Handy–Bessis bounds for a planar rotor in the potential 2 cos 2φ − 12 cos 3φ

A planar rotor has H = n² + V in units of its rotational constant, with V = 2 cos 2φ − 12 cos 3φ and n = −i d/dφ on functions of period 2π. V has local minima of −13.1 at φ ≈ ±2.06; a local minimum of −10.0 at φ = 0; local maxima of 11.1 at φ ≈ ±1.01; a local maximum of 14.0 at φ = π. Bound the lowest level, E₀.

Bounds, including derived ones, are rounded outwards (lower ones down, upper ones up). Widths come from the printed numbers, and keep two significant digits.

The lowest state has no node, so cₜ = ∫ψ cos tφ dφ are the moments of a positive measure. For a test function h, (H − E)h = R with
  R = −h″ + (2 cos 2φ − 12 cos 3φ − E)h.
At E = E₀, ∫Rψ dφ = 0. Taking h = cos tφ gives
  −6cₜ₊₃ + cₜ₊₂ + [t² − E]cₜ + cₜ₋₂ − 6cₜ₋₃ = 0
With c₀ = 1, in terms of E, c₁ and c₂,
  c₃ = (−E + 2c₂)/12
  c₄ = (−E + 24c₁ − 12Ec₁ − 70c₂)/72
  c₅ = (72 − E − 408c₁ − 12Ec₁ + 218c₂ − 72Ec₂)/432
  c₆ = (−2520 − 325E + 36E² + 24c₁ − 12Ec₁ + 866c₂ − 144Ec₂)/2592
  c₇ = (−2520 − 901E + 72E² − 1704c₁ − 7788Ec₁ + 432E²c₁ − 36862c₂ + 2376Ec₂)/15552

Their Toeplitz matrix must be positive. Where that fails, some h has R > 0, which the integral above forbids at E₀. At E = −7,
  h = 3500 + 800 cos φ + 400 cos 2φ + 3000 cos 3φ + 300 cos 4φ + 400 cos 6φ − cos 7φ
  h″ = −800 cos φ − 1600 cos 2φ − 27000 cos 3φ − 4800 cos 4φ − 14400 cos 6φ + 49 cos 7φ
  R = 6900 + 6000 cos φ + 6900 cos 2φ + 4400 cos 3φ + 2906 cos 4φ + 599 cos 5φ − 500 cos 6φ − 1856 cos 7φ + 400 cos 8φ − 2401 cos 9φ + 6 cos 10φ
R is positive, with minimum 480 at φ ≈ ±2.03. As h > 0 too, the local energy E + R/h exceeds E, and E₀ > −7 (Barta).
At E = −5,
  h = −38 + 164 cos φ + 120 cos 2φ − 60 cos 3φ + 45 cos 4φ + 30 cos 5φ − 10 cos 6φ + cos 7φ
  h″ = −164 cos φ − 480 cos 2φ + 540 cos 3φ − 720 cos 4φ − 750 cos 5φ + 360 cos 6φ − 49 cos 7φ
  R = 290 + 98 cos φ − 115 cos 2φ − 130 cos 3φ + 65 cos 4φ + 121 cos 5φ − 5 cos 6φ − 186 cos 7φ − 190 cos 8φ + 61 cos 9φ − 6 cos 10φ
R is positive, with minimum 3.0 at φ = 0. Here h changes sign at φ ≈ ±1.28. Kept only where h < 0, so that hR < 0, the test function is a trial state of energy below E, so E₀ < −5.
The table has the best bounds found as more moments are used, each with an exactly checked h. Diagonalization guides the search for E. The interval's width is relative to the first excitation energy, E₁ − E₀ ≈ 0.0437.

moments up to | largest parity block | E₀ | width | seconds
harmonic 4 | 3 | [−12.825, 11.450] | 560 | 0.04
harmonic 6 | 4 | [−9.121, 0.108] | 210 | 0.04
harmonic 8 | 5 | [−8.093, 0.108] | 190 | 0.05
harmonic 10 | 6 | [−6.716, −5.377] | 31 | 0.05
harmonic 12 | 7 | [−6.248, −6.151] | 2.2 | 0.06
harmonic 14 | 8 | [−6.216, −6.184] | 0.73 | 0.08
harmonic 16 | 9 | [−6.2024, −6.1980] | 0.10 | 0.09
harmonic 20 | 11 | [−6.200214, −6.200184] | 6.9×10⁻⁴ | 0.1
harmonic 24 | 13 | [−6.200199064, −6.200199024] | 9.2×10⁻⁷ | 0.2

E₀ is concave in the coefficient of cos 2φ in V, with slope ⟨cos 2φ⟩. The same method gives E₀ ≥ −6.15299671 at 1.9 and E₀ ≥ −6.247685564 at 2.1. The chords to E₀ ≤ −6.200199024 at 2 put ⟨cos 2φ⟩ in [−0.4749, −0.4720], and diagonalization gives −0.4734.

Let E* be the lowest level for V = 2 cos 2φ − 6 cos 3φ. With test functions h,
  R = −h″ + (2 cos 2φ − 6 cos 3φ − E)h
  −3cₜ₊₃ + cₜ₊₂ + [t² − E]cₜ + cₜ₋₂ − 3cₜ₋₃ = 0
  c₃ = (−E + 2c₂)/6
  c₄ = (−E + 12c₁ − 6Ec₁ − 16c₂)/18
  c₅ = (18 − E − 42c₁ − 6Ec₁ + 56c₂ − 18Ec₂)/54
At E = −2.7,
  h = 19900 − 9000 cos φ − 10000 cos 2φ + 11000 cos 3φ − 1000 cos 4φ − 1500 cos 5φ + 1000 cos 6φ − cos 7φ
  h″ = 9000 cos φ + 40000 cos 2φ − 99000 cos 3φ + 16000 cos 4φ + 37500 cos 5φ − 36000 cos 6φ + 49 cos 7φ
  R = 10730 + 1700 cos φ + 3300 cos 2φ − 4200 cos 3φ − 697 cos 4φ − 551 cos 5φ + 4700 cos 6φ + 1448.3 cos 7φ + 5500 cos 8φ − 3001 cos 9φ + 3 cos 10φ
R is positive, with minimum 1300 at φ ≈ ±2.00. Also h > 0, so E* > −2.7.
At E = −2.1,
  h = −3000 + 3300 cos φ + 3000 cos 2φ − 2000 cos 3φ + 400 cos 4φ + 400 cos 5φ − 200 cos 6φ + cos 7φ
  h″ = −3300 cos φ − 12000 cos 2φ + 18000 cos 3φ − 6400 cos 4φ − 10000 cos 5φ + 7200 cos 6φ − 49 cos 7φ
  R = 2700 + 1330 cos φ + 1600 cos 2φ + 100 cos 3φ + 137 cos 4φ − 159 cos 5φ − 1220 cos 6φ − 748.9 cos 7φ − 1400 cos 8φ + 601 cos 9φ − 3 cos 10φ
R is positive, with minimum 250 at φ ≈ ±1.71. Here h changes sign at φ ≈ ±0.802, so E* < −2.1.
Moments up to harmonic 24 put E* in [−2.4234735627, −2.4234735615], and E* − E₀ in [3.7767254613, 3.7767255025].